Stacking of close-packed layers, with J₁, J₂, J₃, K and L

An infinite stack of close-packed layers has each layer in position A, B or C, unlike the one below. Let σᵢ = +1 if the step to layer i is A→B, B→C or C→A, and −1 otherwise. The energy is the sum over i of w = −J₁σᵢ₋₁σᵢ − J₂σᵢ₋₂σᵢ − J₃σᵢ₋₃σᵢ − Kσᵢ₋₄σᵢ₋₃σᵢ₋₁σᵢ − Lσᵢ₋₅σᵢ₋₄σᵢ₋₁σᵢ. Bound the least energy per layer, E₀, over all sequences, for (J₁, J₂, J₃, K, L) = (−2, 5, 4, −5, −6), (−2, 2, 5, −2, 1) and (2, 1, −2, −2, 2).

Call a layer h if its two neighbours have the same position, and c otherwise. Then σ changes sign exactly at the h layers, so the letters fix every term. A sequence is a walk v → v′ on 16 states, the last four symbols, and w(x) is the cost of appending x. For any function u, u(v′) − u(v) telescopes, so E₀ ≥ min [w + u(v′) − u(v)] over all steps. Any cycle's mean cost is an upper bound, and the best u reaches the minimum mean cycle.

For (−2, 5, 4, −5, −6), no step is cheaper than appending h to ccch, so E₀ ≥ −2 − 5 − 4 − 5 − 6 = −22. Howard's policy iteration chooses one step p from each state, at first the cheapest. It keeps the best cycle, reroutes the states that miss it, and solves u(v) = w − (cycle mean) + u(v′) along p. The next round takes the steps of least w + u(v′). The table gives each round's p, after rerouting, and its u.

v | w(c) | w(h) | p₁ | u₁ | p₂ | u₂
cccc | 4 | −4 | h | 0 | h | 0
ccch | 22 | −22 | h | −7 | h | −7
cchc | 12 | −12 | h | 14 | h | 14
cchh | 14 | −14 | h | 4 | h | 4
chcc | −6 | 6 | c | 8 | c | 8
chch | 12 | −12 | h | 15 | h | 15
chhc | 2 | −2 | h | 39 | c | 9
chhh | 4 | −4 | h | 7 | h | 7
hccc | −8 | 8 | c | 3 | c | 3
hcch | 10 | −10 | h | 5 | h | 5
hchc | 0 | 0 | c | 19 | c | 19
hchh | 2 | −2 | h | 16 | h | 16
hhcc | −18 | 18 | c | −4 | c | −4
hhch | 0 | 0 | c | 30 | h | 27
hhhc | −10 | 10 | c | −3 | c | −3
hhhh | −8 | 8 | c | 0 | c | 0

Gaps are relative to the full range of the energy per layer, from the minimum to the maximum mean cycle, 61/3.
Round 1: repeating (hhhhcccc) = 24R gives E₀ ≤ −11. The worst step, chhc → hhcc, gives E₀ ≥ 2 − 4 − 39 = −41, a gap of 148%.
Round 2: repeating (hhhhcccc) = 24R gives E₀ ≤ −11. Take u = u₂. Then no excess Δ = w + u(v′) − u(v) + 11 is negative:

v | u | Δ(c) | Δ(h)
cccc | 0 | 15 | 0
ccch | −7 | 54 | 0
cchc | 14 | 17 | 0
cchh | 4 | 30 | 0
chcc | 8 | 0 | 14
chch | 15 | 27 | 0
chhc | 9 | 0 | 27
chhh | 7 | 5 | 0
hccc | 3 | 0 | 9
hcch | 5 | 30 | 0
hchc | 19 | 0 | 7
hchh | 16 | 6 | 0
hhcc | −4 | 0 | 38
hhch | 27 | 3 | 0
hhhc | −3 | 0 | 51
hhhh | 0 | 0 | 19

Δ vanishes along hhhh → hhhc → hhcc → hccc → cccc → ccch → cchh → chhh → hhhh, which repeats (cccchhhh), the polytype 24R with layers ABCABCBCBCABCACACABCABAB, so E₀ = (K + 2L − J₂)/2 = −11. No other cycle ties. A cheapest fault, …(cccchhhh) cccchhhcccchhhh (cccchhhh)…, pays 5 on chhh → hhhc. Now vary J₃ alone. As E₀ is concave, certificates at the crossings and limits (not shown) prove the whole table.

a ground state | E₀ | range
(h) = 2H | 4 + J₃ | J₃ ≤ −50/3
(ccchhhh) = 7H | (J₃ − 72)/7 | −50/3 ≤ J₃ ≤ −5
(cccchhhh) = 24R | −11 | −5 ≤ J₃ ≤ 9
(cccchhh) = 14H | (−68 − J₃)/7 | 9 ≤ J₃ ≤ 16
(chh) = 9R | 4 − J₃ | J₃ ≥ 16

For (−2, 2, 5, −2, 1), no step is cheaper than appending h to hcch, so E₀ ≥ −2 − 2 − 5 − 2 − 1 = −12.

v | w(c) | w(h) | p₁ | u₁ | p₂ | u₂
cccc | −4 | 4 | h | 9 | h | 15/2
ccch | 10 | −10 | h | 1/2 | h | −1
cchc | 6 | −6 | h | −1/2 | h | −1/2
cchh | 0 | 0 | c | 6 | h | 9/2
chcc | −8 | 8 | c | 7/2 | c | 2
chch | 6 | −6 | h | 1 | h | 1
chhc | 2 | −2 | h | 3/2 | h | 3/2
chhh | −4 | 4 | c | 0 | c | 0
hccc | −2 | 2 | h | 7 | h | 11/2
hcch | 12 | −12 | h | −3/2 | h | −3
hchc | 8 | −8 | h | −5/2 | h | −5/2
hchh | 2 | −2 | h | 5/2 | h | 5/2
hhcc | −6 | 6 | c | 11/2 | c | 4
hhch | 8 | −8 | h | −1 | h | −1
hhhc | 4 | −4 | h | −1/2 | h | −1/2
hhhh | −2 | 2 | c | 2 | c | 2

Gaps are relative to the full range, 79/6.
Round 1: repeating (chhh) = 8H gives E₀ ≤ −9/2. The worst step, cchh → chhh, gives E₀ ≥ −6, a gap of 11%.
Round 2: repeating (chhh) = 8H gives E₀ ≤ −9/2. Take u = u₂. Then no excess Δ = w + u(v′) − u(v) + 9/2 is negative:

v | u | Δ(c) | Δ(h)
cccc | 15/2 | 1/2 | 0
ccch | −1 | 15 | 0
cchc | −1/2 | 13 | 0
cchh | 9/2 | 3/2 | 0
chcc | 2 | 0 | 15/2
chch | 1 | 7 | 0
chhc | 3/2 | 9 | 0
chhh | 0 | 0 | 21/2
hccc | 11/2 | 9/2 | 0
hcch | −3 | 19 | 0
hchc | −5/2 | 17 | 0
hchh | 5/2 | 11/2 | 0
hhcc | 4 | 0 | 7/2
hhch | −1 | 11 | 0
hhhc | −1/2 | 13 | 0
hhhh | 2 | 0 | 13/2

Δ vanishes along chhh → hhhc → hhch → hchh → chhh, which repeats (chhh), the polytype 8H with layers ABCBCBAB, so E₀ = (J₁ − J₃ − 2L)/2 = −9/2. No other cycle ties. A cheapest fault, …(chhh) chhchhh (chhh)…, pays 11/2 on hchh → chhc. Now vary L alone.

a ground state | E₀ | range
(cccchhhh) = 24R | L − 2 | L ≤ −5/2
(cccchhh) = 14H | (5L − 19)/7 | −5/2 ≤ L ≤ −3/4
(chh) = 9R | (L − 9)/3 | −3/4 ≤ L ≤ −3/8
(chhh) = 8H | (−7 − 2L)/2 | L ≥ −3/8

For (2, 1, −2, −2, 2), no step is cheaper than appending c to chhc, so E₀ ≥ −2 − 1 − 2 − 2 − 2 = −9.

v | w(c) | w(h) | p₁ | u₁ | p₂ | u₂
cccc | −1 | 1 | h | 5 | h | 5
ccch | −3 | 3 | c | 0 | c | 0
cchc | −5 | 5 | c | −1 | c | −1
cchh | 1 | −1 | h | 7 | c | 4
chcc | −5 | 5 | c | 0 | c | 0
chch | −7 | 7 | c | 0 | c | 0
chhc | −9 | 9 | c | −1 | c | −1
chhh | −3 | 3 | c | 4 | c | 4
hccc | 3 | −3 | h | 1 | h | 1
hcch | 1 | −1 | h | 10 | c | 4
hchc | −1 | 1 | c | 3 | c | 3
hchh | 5 | −5 | h | 3 | h | 3
hhcc | −1 | 1 | c | 4 | c | 4
hhch | −3 | 3 | c | 4 | c | 4
hhhc | −5 | 5 | c | 3 | c | 3
hhhh | 1 | −1 | c | 8 | c | 8

Gaps are relative to the full range, 29/3.
Round 1: repeating (ccch) = 8H gives E₀ ≤ −4. The worst step, hcch → cchc, gives E₀ ≥ 1 − 1 − 10 = −10, a gap of 62%.
Round 2: repeating (ccch) = 8H gives E₀ ≤ −4. Take u = u₂. Then no excess Δ = w + u(v′) − u(v) + 4 is negative:

v | u | Δ(c) | Δ(h)
cccc | 5 | 3 | 0
ccch | 0 | 0 | 11
cchc | −1 | 0 | 10
cchh | 4 | 0 | 3
chcc | 0 | 0 | 13
chch | 0 | 0 | 14
chhc | −1 | 0 | 18
chhh | 4 | 0 | 11
hccc | 1 | 11 | 0
hcch | 4 | 0 | 3
hchc | 3 | 0 | 2
hchh | 3 | 5 | 0
hhcc | 4 | 0 | 5
hhch | 4 | 0 | 6
hhhc | 3 | 0 | 10
hhhh | 8 | 0 | 3

Δ vanishes along ccch → cchc → chcc → hccc → ccch, which repeats (ccch), the polytype 8H with layers ABCABACB, so E₀ = (J₃ − J₁ − 2L)/2 = −4. No other cycle ties. A cheapest fault, …(ccch) chccch (ccch)…, pays 10 on cchc → chch. Now vary J₃ alone.

a ground state | E₀ | range
(h) = 2H | 1 + J₃ | J₃ ≤ −8
(ccch) = 8H | (J₃ − 6)/2 | −8 ≤ J₃ ≤ 0
(c) = 3C | −3 − J₃ | J₃ ≥ 0